Pairing of 79 active electrons in shells on a sphere's surface: quasi-spin bounds

Above two frozen levels, the model keeps five levels (l=2, l=3, l=4, l=5, l=6) at ε = 0, 3, 7, 12, 18 (in model units), with room for 5, 7, 9, 11, 13 time-reversed pairs. Of the 79 electrons, one in l=2 stays unpaired (seniority 1), and its fixed energy 0 is left out. With p_j pairs in level j, and S₊ = Σ S_j₊ creating a pair in any state,
H = 6 p₂ + 14 p₃ + 24 p₄ + 36 p₅ − G S₊S₋, G = 0.2.
Bound the lowest energy E in this sector.

Bounds are rounded outwards (lower ones down, upper ones up), and the terms that go into them to the safe side. Gaps come from the printed numbers, unless stated otherwise.

Blocking leaves Ω = 4, 7, 9, 11, 13 places for 39 pairs. The levels are quasi-spins 2, 7/2, 9/2, 11/2, 13/2, with S_j₊S_j₋ = p_j(Ω_j − p_j + 1). The Fermi sea p = (4, 7, 9, 11, 8) gives E ≤ 720 − 0.2·(4·1 + 7·1 + 9·1 + 11·1 + 8·6) = 704.2. The total quasi-spin is ≤ 22, so its Casimir gives S₊S₋ ≤ 39·6 = 234 and E ≥ 720 − 0.2·234 = 673.2. The state φ that attains 234 fills each level to 39/44, and has energy (39/44)·900 − 46.8 ≤ 750.93.

Schur complement. The state φ draws 39 of 44 places without replacement, so its energy variance is (39·5/43)·[25200/44 − (900/44)²] ≤ 699.909. Orthogonal to φ the quasi-spin is ≤ 21, so S₊S₋ ≤ 38·5 and H ≥ 720 − 0.2·190 = 682. With φ's energy rounded down, the lower root of (750.927 − E)(682 − E) = 699.909 gives E ≥ 673.01.

Hole pairs as bosons. The full levels have Σ 2ε_jΩ_j = 900, and S₊S₋ = S₋S₊ + 34. Since Ω_j − p_j ≥ S_j₋S_j₊/Ω_j, Cauchy–Schwarz shows that each of the 5 missing pairs takes away at most z, for any z > 36 with G Σ Ω_j/(z − 2ε_j) ≤ 1. At z = 39.579 that sum is 0.2·(4/39.579 + 7/33.579 + 9/25.579 + 11/15.579 + 13/3.579) < 1, so E ≥ 900 − 6.8 − 5·39.579 ≥ 695.30.

Barta. No off-diagonal element of H is positive, so E is at least the least local energy Hψ/ψ of any ψ > 0. With the amplitude Π x_j^p_j on each placement of the 39 pairs, Hψ/ψ = Σ 2ε_j p_j − G[39 + (Σ p_j/x_j)(Σ (Ω_j − p_j) x_j)]. For x = 1, 0.8483, 0.6462, 0.3936, 0.09041, the five lowest of the 125 fillings p and the highest are
(4, 7, 9, 6, 13): 780 − 0.2·(39 + 185.213·1.968) ≥ 699.30
(4, 7, 9, 11, 8): 720 − 0.2·(39 + 142.613·0.45205) ≥ 699.30
(4, 7, 4, 11, 13): 830 − 0.2·(39 + 190.179·3.231) ≥ 699.30
(4, 2, 9, 11, 13): 870 − 0.2·(39 + 192.022·4.2415) ≥ 699.30
(0, 6, 9, 11, 13): 894 − 0.2·(39 + 192.7372·4.8483) ≥ 699.31
(2, 7, 9, 11, 10): 792 − 0.2·(39 + 162.734·2.27123) ≥ 710.27
So E ≥ 699.30.

Cauchy–Schwarz. Here the hole ordering S₊S₋ = S₋S₊ + 34 does better. With weights w = 0.02137, 0.04453, 0.07679, 0.16367, 0.69364 of sum 1, S₋S₊ ≤ Σ S_j₋S_j₊/w_j, so H ≥ Σ f_j(p_j) − 6.8 with convex f_j:
f₁ = −(0.2/0.02137)(p + 1)(4 − p), increments −18.718, 0, 18.718, 37.436
f₂ = 6 p − (0.2/0.04453)(p + 1)(7 − p), increments −16.457, −7.474, 1.509, 10.491, 19.474, 28.457, 37.439
f₃ = 14 p − (0.2/0.07679)(p + 1)(9 − p), increments −4.232, 0.977, 6.186, 11.395, …, 37.441
f₄ = 24 p − (0.2/0.16367)(p + 1)(11 − p), increments 13.002, 15.446, 17.890, 20.334, …, 37.442
f₅ = 36 p − (0.2/0.69364)(p + 1)(13 − p), increments 32.828, 33.405, 33.982, 34.558, …, 39.748
The 39 smallest increments end at 37.442 (next: 37.442) and give p = (4, 7, 9, 10, 9), so E ≥ 0 + 42 + 126 + 226.5583 + 312.4666 − 6.8 ≥ 700.224.

The projected BCS state (S₁₊ + 0.84 S₂₊ + 0.63 S₃₊ + 0.37 S₄₊ + 0.07 S₅₊)³⁹|blocked⟩/39! has a squared norm of about 3.90×10⁻³⁰, the t³⁹ coefficient of (1 + t)⁴ (1 + 0.7056 t)⁷ (1 + 0.3969 t)⁹ (1 + 0.1369 t)¹¹ (1 + 0.0049 t)¹³. It has ⟨p⟩ ≈ 3.99, 6.98, 8.94, 10.8, 8.29 and, from unrounded values, Σ 2ε_j⟨p_j⟩ ≤ 724.73139 and ⟨S₊S₋⟩ ≥ 122.11391, so E ≤ 724.73139 − 0.2·122.11391 ≤ 700.3087. Barta's least and greatest local energies Hψ/ψ for a converged ψ > 0 (125 components, 30 ms) give 700.3047 ≤ E ≤ 700.3048, with ⟨p⟩ ≈ 3.99, 6.98, 8.94, 10.8, 8.29. That upper bound is a gain of 3.8952 on the sea, of which this projected state misses 0.10%.

The column G = 0.2 gives the gap from each lower bound above to 700.3048, as a share of that gain. The other two use their own gains, and retuned, unrounded bounds.
method | G = 0.05 | G = 0.2 | G = 0.8 | time
Casimir | 3753% | 696% | 91% | <1 ms
Schur | 6809% | 701% | 56% | <1 ms
bosons | 538% | 128% | 27% | 0.1 s
Barta | 40% | 26% | 2.5% | 60 ms
Cauchy–Schwarz | 0.061% | 2.1% | 11% | 0.1 s